Intermediate Hamiltonians for a spiked oscillator in two dimensions

In the continuum in two dimensions, H = −∇² + V(r) (ħ = 1, mass ½), with V(r) = r² + 10/r⁴. Bound the lowest level E with |m| = 1 and with |m| = 2, by splitting off a solvable harmonic Hamiltonian H₀ and projecting the rest on N functions. Errors, in brackets, are relative to the kinetic energy.

Bounds are rounded outwards (lower ones down, upper ones up). Errors come from the printed numbers.

Write H = H₀ + W with W > 0. By Cauchy–Schwarz, W ≥ Σ|i⟩(B⁻¹)ᵢⱼ⟨j| for any N functions, where Bᵢⱼ = ⟨i|1/W|j⟩. Bazley takes H₀'s lowest eigenstates, so the levels are bounded below by those of an N×N matrix, but capped at the first level of H₀ that is left out. Ritz's upper bound uses ⟨i|W|j⟩ in place of B⁻¹. Integrals and eigenvalues are enclosed in interval arithmetic, and errors are measured from the middle of a validated node count's interval. The tables give that matrix's lowest eigenvalue, the cap, and the resulting bounds.

For |m| = 1, 6.84251 < E < 6.84252, with a kinetic energy near 1.52, and the next level is between 11.3426 and 11.3427, with a kinetic energy near 3.64. The base potential r² leaves W = 10/r⁴. H₀'s levels begin 4, 8 and 12, and its first two reduced radial functions are r^(3/2) e^(−r²/2) and (1 − r²/2)r^(3/2) e^(−r²/2). In the first, ⟨1/W⟩ = 3/5 = 0.6, whose inverse 1.66667 replaces a ⟨W⟩ that diverges. For N = 2, with normalized functions, B ≈ [[0.600000, −0.848528], [−0.848528, 2.40000]] and B⁻¹ ≈ [[3.33333, 1.17851], [1.17851, 0.833333]].
N | matrix's lowest | cap | lower | Ritz | lower, next level
1 | 5.667 | 8 | 5.66 (78%) | infinite | 8.00 (92%)
2 | 6.686 | 12 | 6.68 (11%) | not tried | 9.48 (51%)
3 | 6.8167 | 16 | 6.816 (1.7%) | not tried | 11.15 (5.3%)
4 | 6.8288 | 20 | 6.828 (0.95%) | not tried | 11.294 (1.3%)
6 | 6.8295 | 28 | 6.829 (0.89%) | not tried | 11.300 (1.2%)

Lowering the base to r² − 6 makes W more nearly constant, but lowers the caps. In its lowest state, ⟨1/W⟩ ≈ 0.0956533, whose inverse 10.4544 replaces a ⟨W⟩ that diverges. For N = 2, with normalized functions, B ≈ [[0.0956533046, −0.0397398329], [−0.0397398329, 0.116581082]] and B⁻¹ ≈ [[12.179244, 4.1516266], [4.1516266, 9.9929159]].
N | matrix's lowest | cap | lower | Ritz | lower, next level
1 | 8.454 | 2 | 2.00 (319%) | infinite | 2.00 (257%)
2 | 6.83657 | 6 | 6.00 (55%) | not tried | 6.00 (147%)
3 | 6.83542 | 10 | 6.8354 (0.47%) | not tried | 10.00 (37%)
4 | 6.83542 | 14 | 6.8354 (0.47%) | not tried | 11.322 (0.57%)
6 | 6.83672 | 22 | 6.8367 (0.38%) | not tried | 11.324 (0.51%)
The cap sets the lower bound on E at N = 1 and 2.
The lowered base gives the better lower bound on E at N = 3, 4 and 6.

For |m| = 2, 7.733328 < E < 7.733329, with a kinetic energy near 2.30, and the next level is between 12.13126 and 12.13127, with a kinetic energy near 4.32. With the base r², H₀'s levels begin 6, 10 and 14, and its first two reduced radial functions are r^(5/2) e^(−r²/2) and (1 − r²/3)r^(5/2) e^(−r²/2). In the first, ⟨1/W⟩ = 6/5 = 1.2, whose inverse 0.833333 replaces ⟨W⟩ = 5. For N = 2, with normalized functions, B ≈ [[1.20000, −1.38564], [−1.38564, 3.60000]] and B⁻¹ ≈ [[1.50000, 0.577350], [0.577350, 0.500000]].
N | matrix's lowest | cap | lower | Ritz | lower, next level
1 | 6.833 | 10 | 6.83 (39%) | 11.00 (142%) | 10.00 (49%)
2 | 7.393 | 14 | 7.39 (15%) | 7.828 (4.1%) | 10.60 (35%)
3 | 7.615 | 18 | 7.61 (5.4%) | 7.750 (0.72%) | 11.42 (16%)
4 | 7.6905 | 22 | 7.690 (1.9%) | 7.7382 (0.21%) | 11.88 (5.8%)
6 | 7.72703 | 30 | 7.7270 (0.28%) | 7.7369 (0.16%) | 12.099 (0.75%)

Lowering the base to r² − 6 makes W more nearly constant, but lowers the caps. In its lowest state, ⟨1/W⟩ ≈ 0.1237536, whose inverse 8.08057 replaces ⟨W⟩ = 11. For N = 2, with normalized functions, B ≈ [[0.1237536, −0.02830638], [−0.02830638, 0.1285977]] and B⁻¹ ≈ [[8.50898, 1.87296], [1.87296, 8.18846]].
N | matrix's lowest | cap | lower | Ritz | lower, next level
1 | 8.081 | 4 | 4.00 (162%) | 11.00 (142%) | 4.00 (188%)
2 | 7.72334 | 8 | 7.7233 (0.44%) | 7.828 (4.1%) | 8.00 (96%)
3 | 7.72503 | 12 | 7.7250 (0.36%) | 7.750 (0.72%) | 12.00 (3.0%)
4 | 7.72981 | 16 | 7.7298 (0.15%) | 7.7382 (0.21%) | 12.118 (0.31%)
6 | 7.732573 | 24 | 7.73257 (0.033%) | 7.7369 (0.16%) | 12.1283 (0.069%)
The cap sets the lower bound on E at N = 1.
The lowered base gives the better lower bound on E at N = 2, 3, 4 and 6.